A moment hierarchy for spins 3/2 on a polyhedron of 20 triangles and 8 quadrilaterals

All 20 sites have spin s = 3/2. H = Σ J Sᵢ·Sⱼ over 46 bonds:
J = 1 on the path 1–2–…–20, 1–4, 1–13, 1–18, 2–8, 2–17, 3–5, 3–7, 3–8, 4–12, 5–7, 5–12, 6–10, 6–12, 7–9, 8–17, 9–17, 10–16, 11–14, 11–15, 12–14, 13–19, 14–19, 15–19, 15–20, 16–20, 17–20, 18–20
It has 1.1×10¹² states and 8 site symmetries. Enclose its ground-state energy E₀.

Bounds, including those in the coupled state's steps, are rounded outwards (lower ones down, upper ones up). Gaps and percentages come from the printed bounds.

Luttinger–Tisza. As a matrix, J + diag(μ) ⪰ 0 for μ = 4 on {1,10}, 2.42 on {2,3,4,6,7,9,11,13,15,16,18,19}, 1.59 on {5,8,14,20} and 4.83 on {12,17}. Then H + ½Σ μSᵢ² is a sum of squares, and E₀ ≥ −½Σ μ s(s+1) = −½(2×4×3.75 + 12×2.42×3.75 + 4×1.59×3.75 + 2×4.83×3.75) ≥ −99.488. With s² instead, unentangled states have ⟨H⟩ ≥ −59.693.

Or split H into solvable pieces and their symmetry images, and add up the minima. S(A) sums the spins on the sites A:
  0.5 S₁·S(2,4,13,18) ≥ −0.5×(3/2)×(6 + 1) = −5.25; likewise S₁₀·S(6,9,11,16)
  0.5 S₂·S(1,3,17) ≥ −0.5×(3/2)×(9/2 + 1) = −4.125 [8 images]
  0.25 S(2,3,8)² ≥ 0.25×(1/2)×(3/2) = 0.1875 [8 images]
  0.25 S(2,8,17)² ≥ 0.25×(1/2)×(3/2) = 0.1875 [8 images]
  0.25 S(3,5,7)² ≥ 0.25×(1/2)×(3/2) = 0.1875; likewise S(3,7,8)², S(14,15,19)² and S(15,19,20)²
Pairs in several pieces get their full J: 2×0.5 = 1 on 1–2, 2–3, 2–8, 2–17, 3–5, 3–7, 5–12 (and pairs equivalent by symmetry). Subtract the squares' s(s+1) terms, 15×3.75 = 56.25. So E₀ ≥ −2×5.25 − 8×4.125 + 8×0.1875 + 8×0.1875 + 4×0.1875 − 56.25 = −96. Luttinger–Tisza's optimum would make 0.5 S₁·S(2,4,13,18) ≈ −7.5, below its minimum.

From above, couple spins of sizes a and b to c (a ⊗ b → c), step by step. In a coupled state Sᵢ acts as gᵢS(A) (projection theorem), with g = 1 at first. Joining A to B adds the energy K times the product S(A)·S(B), where K = Σ J gᵢgⱼ over the bonds between them:
  Align S(2,4,13,18) to 6: g = 1/4.
  Align S(5,8) to 3: g = 1/2.
  Align S(6,9,11,16) to 6: g = 1/4.
  Align S(7,10) to 3: g = 1/2.
  Align S(12,17,19) to 9/2: g = 1/3.
  Align S(14,20) to 3: g = 1/2.
  S₁ with S(2,4,13,18), 3/2 ⊗ 6 → 9/2: product (24.75 − 3.75 − 42)/2 = −10.5, K = 4×1×(1/4) = 1, energy −10.5; g scales by (3.75 − 10.5)/24.75 = −3/11 and 14/11.
  S(1,2,4,13,18) with S(5,8), 9/2 ⊗ 3 → 15/2: product (63.75 − 24.75 − 12)/2 = 13.5, K = 2×1×(7/22)×(1/2) = 7/22, energy 189/44; g scales by (24.75 + 13.5)/63.75 = 3/5 and 2/5.
  S(1,2,4,5,8,13,18) with S₃, 15/2 ⊗ 3/2 → 6: product (42 − 63.75 − 3.75)/2 = −12.75, K = 2×1×(21/110) + 2×1×(1/5) = 43/55, energy −2193/220; g scales by (63.75 − 12.75)/42 = 17/14 and −3/14.
  S(6,9,11,16) with S(7,10), 6 ⊗ 3 → 3: product (12 − 42 − 12)/2 = −21, K = 6×1×(1/4)×(1/2) = 0.75, energy −15.75; g scales by (42 − 21)/12 = 7/4 and −3/4.
  S(6,7,9,10,11,16) with S(14,20), 3 ⊗ 3 → 6: product (42 − 12 − 12)/2 = 9, K = 2×1×(7/16)×(1/2) = 0.4375, energy 3.9375; g scales by 1/2 and 1/2.
  S(6,7,9,10,11,14,16,20) with S₁₅, 6 ⊗ 3/2 → 9/2: product (24.75 − 42 − 3.75)/2 = −10.5, K = 2×1×(7/32) + 2×1×(1/4) = 0.9375, energy −315/32; g scales by (42 − 10.5)/24.75 = 14/11 and −3/11.
  S(1…5,8,13,18) with S(6,7,9,10,11,14,15,16,20), 6 ⊗ 9/2 → 21/2: product (120.75 − 42 − 24.75)/2 = 27, K = 1×(−21/88)×(−3/14) + 2×1×(17/70)×(49/176) + 2×1×(−21/88)×(17/70) + 2×1×(51/220)×(7/22) = 211/968, energy 5697/968; g scales by (42 + 27)/120.75 = 4/7 and 3/7.
  S(1…11,13,14,15,16,18,20) with S(12,17,19), 21/2 ⊗ 9/2 → 6: product (42 − 120.75 − 24.75)/2 = −51.75, K = 6×1×(51/385)×(1/3) + 2×1×(34/245)×(1/3) + 4×1×(21/176)×(1/3) + 4×1×(3/22)×(1/3) + 1×(−9/77)×(1/3) = 4265/6468, energy < −34.1239.
So E₀ ≤ −10.5 + 189/44 − 2193/220 − 15.75 + 3.9375 − 315/32 + 5697/968 − 34.1239 < −66.067, with S = 6.

Matrix-product states of spin 3 keeping 10, 30, 100 and 300 multiplets (54 s) certify E₀ ≤ −66.638, −69.839, −70.820 and −71.051. From below, minimize ⟨H⟩ over moments that obey ⟨O†O⟩ ≥ 0 for O in a growing span of operators, and two commutator conditions that any ground state meets. Quadratics are Sᵢ·Sⱼ, Sᵢ×Sⱼ and the symmetric traceless tensors SᵢᵃSⱼᵇ (also with i = j). Gaps are relative to the best trial energy, −71.051:
  the identity and the 20 spins, which is Luttinger–Tisza with the best μ (36 moments, <0.1 s): E₀ ≥ −99.320, gap 40%
  + quadratics on the 46 bonds (559 moments, 0.6 s): E₀ ≥ −74.721, gap 5.2%
  + quadratics on 118 pairs within distance 2 (2033 moments, 7 s): E₀ ≥ −73.402, gap 3.3%
  + quadratics on all 190 pairs (2485 moments, 16 s): E₀ ≥ −73.003, gap 2.7%
  + ⟨[H, Sᵢ·Sⱼ×Sₖ]⟩ = 0 (2485 moments, 16 s): E₀ ≥ −72.925, gap 2.6%
  + ⟨[O†, [H, O]]⟩ ≥ 0 (2485 moments, 46 s): E₀ ≥ −72.739, gap 2.4%
So −3.6370 ≤ E₀/20 ≤ −3.5525. Entanglement gains at least −59.693 + 71.051 = 11.358, and the enclosure's width, 1.688, is 15% of that.

The quadratics gain 26.317 in reaching −73.003. That bound falls to −75.908 (11% of the gain lost) without Sᵢ·Sⱼ, falls to −89.153 (61% of the gain lost) without Sᵢ×Sⱼ and falls to −73.026 (under 1% of the gain lost) without the tensors.

Uncertified mean ⟨Sᵢ·Sⱼ⟩ in the last relaxation (trial state in brackets), for 59 of the 190 pairs:
  distance 1: −2.53 (−2.54) on 8 pairs like 1–2, −2.10 (−2.14) on 8 pairs like 2–3, −0.24 (0.26) on 8 pairs like 2–8, −2.05 (−2.17) on 8 pairs like 2–17, −1.73 (−1.95) on 8 pairs like 3–5, 0.69 (1.49) on 2 pairs like 3–7, −1.24 (−1.43) on 4 pairs like 5–12
  distance 2: 1.59 (1.65) on 4 pairs like 1–3
  distance 3: −1.34 (−1.64) on 8 pairs like 1–6
  distance 4: 1.31 (1.58) on 1–10
The pieces' gap of 35% arises as the trial state's unrounded correlations give 0.5 S₁·S(2,4,13,18) ≈ −5.08 against −5.25, 0.5 S₂·S(1,3,17) ≈ −3.42 against −4.125, 0.25 S(2,3,8)² ≈ 0.90 against 0.1875, 0.25 S(2,8,17)² ≈ 1.14 against 0.1875 and 0.25 S(3,5,7)² ≈ 1.6 against 0.1875.

With ⟨H⟩ at most the trial energy, quadratics and commutators certify that in any ground state ⟨Sᵢ·Sⱼ⟩, averaged over the 2 pairs like 3–7, is in [−2.03, 2.1], which leaves its sign open. Likewise S(S+1) ≤ 37, so the total spin is at most 5.